2 particles with the Coulomb repulsion 1/r in a periodic 3D cell

2 identical classical particles lie in a periodic cell of volume 2, which is the primitive cell of an fcc lattice. They and their images interact by v(r) = 1/r, in a uniform neutralizing background. Enclose e₀, the least value of the energy per particle e.

Bounds, including those on the frustration, are rounded outwards (lower ones down, upper ones up). Gaps come from the printed bounds.

The edges are 1.414, 1.414, 1.414, and the wave exp(2πik·x) with indices (n₁ n₂ n₃) has k² = q/4, where q = 3n₁² + 3n₂² + 3n₃² − 2n₁n₂ − 2n₁n₃ − 2n₂n₃. Take Ewald's split v = s + w with s = erfc(√π r)/r, and let a hat denote the Fourier transform. Then e = b + ½ Σ s(r) + ½ Σ m ŵ(k). The first sum is over a particle's partners and images, averaged over particles, and the second over k ≠ 0, with m = |Σ exp(2πik·x)|²/4. The constant is b = [−ŝ(0) − w(0)]/2 = −1.5. Both sums are nonnegative, and a particle's own images give 0.00167, so e₀ ≥ −1.4984.

A Bravais lattice fits if its reciprocal basis has integer indices with determinant ±2. The best found are:
basis | q | first three r (partners) | ½ Σ s | ½ Σ m ŵ | e, at most
(1 0 1) (0 1 1) (1 1 0) | 4, 4, 4 | 1 (6), 1.414 (12), 1.732 (8) | 0.0382665298 | 0.0430847304 | −1.41864873
(1 0 0) (0 1 0) (1 1 2) | 3, 3, 8 | 0.707 (2), 1.225 (4), 1.414 (12) | 0.1132 | 0.0950 | −1.291
None of 302 numerical descents beats the first.

Following Delsarte and Yudin, move a function g(x) = Σ g_k cos(2πk·x)/2 from the first sum to the second. Both stay nonnegative if g lies below s summed over images and g_k ≥ −ŵ(k), and the bound rises by [g₀ − g(0)]/2. Linear programs find g, and Taylor bounds on boxes prove the inequality. Gaps are relative to the 0.0814 between b and the upper bound. Unused waves have g_k = 0, so their ½ Σ m ŵ is dropped, which is listed for the best trial on the same scale. The relaxed (dual) optimum can give an unused wave an impossible m ≤ −0.002, and the first with k² < 5.5 is named.
q up to | waves | lower bound | gap | dropped | violated | seconds
4 | 14 | −1.42047 | 2.2% | 2.2% | – | 0.06 (second of two passes)
8 | 26 | −1.4186840 | 0.043% | under 0.1% | – | 0.06 (second of two passes)
12 | 58 | −1.41864974 | 0.0012% | under 0.1% | – | 0.06 (second of two passes)
So −1.41864974 ≤ e₀ ≤ −1.41864873. The smallest gaps also reflect the solver's tolerance, which tightens from row to row.

The waves of the best certificate, with m averaged over those related by symmetry (uncertified; 0 means zero within the solvers' tolerance):
indices | number | q | k | ŵ | ŵ + g_k | m, relaxed | m, trial
(1 1 1) | 8 | 3 | 0.866 | 0.0402 | 0.00034 | 0 | 0
(1 1 0) | 6 | 4 | 1.000 | 0.0138 | 0 | 1 | 1
(2 1 1) | 12 | 8 | 1.414 | 0.000297 | 0 | 1 | 1
(2 2 1) | 24 | 11 | 1.658 | 2.05×10⁻⁵ | 7.4×10⁻⁵ | 0 | 0
(2 2 2) | 8 | 12 | 1.732 | 8.56×10⁻⁶ | 0 | 1 | 1

The infinite bcc crystal has e = −1.44423075. This cell provably frustrates it, by between 0.0255 and 0.0256 per particle.